A sum of squares for spinless fermions on an infinite chain

The c are fermion operators, and n = c†c. The number of particles is free. H is the sum of h over all shifts of the site numbers. Enclose the ground-state energy per site, e₀, for
  (a) h = n₁n₂ − (3c†₁c₂ + h.c.)
  (b) h = n₁ − n₁n₂ − (c†₁c₂ + h.c.)

Bounds are rounded outwards (lower ones down, upper ones up). Percentages come from the rounded numbers as printed.

(a) The aim is to write the energy as a constant plus squares A†A, whose means cannot be negative. H is unchanged by complex conjugation and shifts. Average the ground state over the group that these generate, and write ≃ between operators that then have equal means. Then h ≃ −6c†₁c₂ + n₁n₂. Take
  A₁ = 3 + 5n₂ − 8n₃ − 3n₄ − 8c†₂c₃ + 6c†₃c₂ + 5n₁n₂ − n₃n₄
    A₁†A₁ = 9 + 91n₂ + 80n₃ − 9n₄ + 105n₁n₂ − 180n₂n₃ − 30n₂n₄ + 65n₃n₄ − 80n₁n₂n₃ − 30n₁n₂n₄ − 10n₂n₃n₄ − 10n₁n₂n₃n₄ − (94c†₂c₃ + 40n₁c†₂c₃ + h.c.) ≃ 9 + 162n₁ − 188c†₁c₂ − 10n₁n₂ − 30n₁n₃ − 80n₁c†₂c₃ − 90n₁n₂n₃ − 30n₁n₂n₄ − 10n₁n₂n₃n₄
  A₂ = 5c†₁c†₂ + 4c†₁c†₃ (a Q condition, as squares of pairs c†c† are called)
    A₂†A₂ = 41 − 41n₁ − 25n₂ − 16n₃ + 25n₁n₂ + 16n₁n₃ − (20c†₂c₃ − 20n₁c†₂c₃ + h.c.) ≃ 41 − 82n₁ − 40c†₁c₂ + 25n₁n₂ + 16n₁n₃ + 40n₁c†₂c₃
Let W = A₁†A₁ + 2A₂†A₂, and compare it with the energy term by term:
operator | coefficient in W | in 45h
c†₁c₂ | −188 + 2·(−40) = −268 | −270
n₁n₂ | −10 + 2·25 = 40 | 45
n₁ | 162 + 2·(−82) = −2 | 0
n₁n₃ | −30 + 2·16 = 2 | 0
n₁n₂n₃ | −90 | 0
n₁n₂n₄ | −30 | 0
n₁c†₂c₃ | −80 + 2·40 = 0 | 0
n₁n₂n₃n₄ | −10 | 0
1 | 9 + 2·41 = 91 | 0
So 45h ≃ W − 91 + 2n₁ − 2c†₁c₂ + 5n₁n₂ − 2n₁n₃ + 90n₁n₂n₃ + 30n₁n₂n₄ + 10n₁n₂n₃n₄. As ⟨W⟩ ≥ 0 and products of n's have means in [0, 1] and the other terms in [−½, ½], e₀ ≥ (−91 − 1 − 2)/45 = −94/45 ≥ −2.0889.

For an upper bound, take the state (unnormalized; a ket lists its sites' occupations, and its own creation operators stand in the order of those sites), repeated every four sites:
  3|1100⟩ + 7|1010⟩ + 6|1001⟩ + 6|0110⟩ + 7|0101⟩ + 3|0011⟩ on sites 2, 3, 4 and 5, with ⟨n₅⟩ = ⟨n₂⟩ = 1/2, ⟨c†₂c₃⟩ = ⟨c†₄c₅⟩ = 21/47, ⟨n₂n₃⟩ = ⟨n₄n₅⟩ = 9/188, ⟨c†₃c₄⟩ = 21/94, ⟨n₃n₄⟩ = 9/47
The blocks are created one after another. Between two of them, hopping has mean 0, and densities are independent. For four cells, this gives −12·(21/47) − 6·(21/94) = −315/47 from the hopping and (1/2)·(1/2) + 2·(9/188) + 9/47 = 101/188 from the interaction. So per cell ⟨h⟩ = −1159/752 ≤ −1.5412.

Hence −2.0889 ≤ e₀ ≤ −1.5412, a gap of 33% of the energy that the trial state gains by hopping (1.676 per cell). A ring of 12 sites gives −1.793 (uncertified).

(b) Average as before. Then h ≃ n₁ − 2c†₁c₂ − n₁n₂. Take
  A₁ = 8c₁ − 7c₂ + 7n₁c₂ − 8n₂c₁ − 2n₃c₂
    A₁†A₁ = 64n₁ + 49n₂ − 113n₁n₂ + 32n₂n₃ − 28n₁n₂n₃ − (56c†₁c₂ + 16n₃c†₁c₂ + h.c.) ≃ 113n₁ − 112c†₁c₂ − 81n₁n₂ − 32n₃c†₁c₂ − 28n₁n₂n₃
  A₂ = c†₂ + 2n₁c†₂ + 2n₂c†₁ − n₃c†₂
    A₂†A₂ = 1 + 8n₁ + 3n₂ − n₃ − 12n₁n₂ − 4n₁n₃ + n₂n₃ + 4n₁n₂n₃ − (6c†₁c₂ − 2n₃c†₁c₂ + h.c.) ≃ 1 + 10n₁ − 12c†₁c₂ − 11n₁n₂ − 4n₁n₃ + 4n₃c†₁c₂ + 4n₁n₂n₃
  A₃ = 2c†₁c†₃ + 3c†₂c†₃ (a Q condition)
    A₃†A₃ = 13 − 4n₁ − 9n₂ − 13n₃ + 4n₁n₃ + 9n₂n₃ − (6c†₁c₂ − 6n₃c†₁c₂ + h.c.) ≃ 13 − 26n₁ − 12c†₁c₂ + 9n₁n₂ + 4n₁n₃ + 12n₃c†₁c₂
Let W = A₁†A₁ + 2A₂†A₂ + 2A₃†A₃:
operator | in W | in 80h
c†₁c₂ | −112 + 2·(−12) + 2·(−12) = −160 | −160
n₁n₂ | −81 + 2·(−11) + 2·9 = −85 | −80
n₁ | 113 + 2·10 + 2·(−26) = 81 | 80
n₃c†₁c₂ | −32 + 2·4 + 2·12 = 0 | 0
n₁n₂n₃ | −28 + 2·4 = −20 | 0
n₁n₃ | 2·(−4) + 2·4 = 0 | 0
1 | 2 + 2·13 = 28 | 0
So 80h ≃ W − 28 − n₁ + 5n₁n₂ + 20n₁n₂n₃. Thus e₀ ≥ (−28 − 1)/80 = −0.3625.

For an upper bound, take the state, repeated every four sites:
  2|1100⟩ + 3|1010⟩ + 3|1001⟩ + 3|0110⟩ + 3|0101⟩ + 2|0011⟩ on sites 2, 3, 4 and 5, with ⟨n₅⟩ = ⟨n₂⟩ = ⟨n₃⟩ = ⟨n₄⟩ = 1/2, ⟨c†₂c₃⟩ = ⟨c†₄c₅⟩ = 9/22, ⟨n₂n₃⟩ = ⟨n₄n₅⟩ = 1/11, ⟨c†₃c₄⟩ = 3/11, ⟨n₃n₄⟩ = 9/44
For four cells, this gives −4·(9/22) − 2·(3/11) = −24/11 from the hopping, −(1/2)·(1/2) − 2·(1/11) − 9/44 = −7/11 from the interaction and 4·(1/2) = 2 from the site terms. So per cell ⟨h⟩ = −9/44 ≤ −0.2045.

Hence −0.3625 ≤ e₀ ≤ −0.2045, a gap of 29% of the energy that the trial state gains by hopping (0.545 per cell). A ring of 12 sites gives −0.294.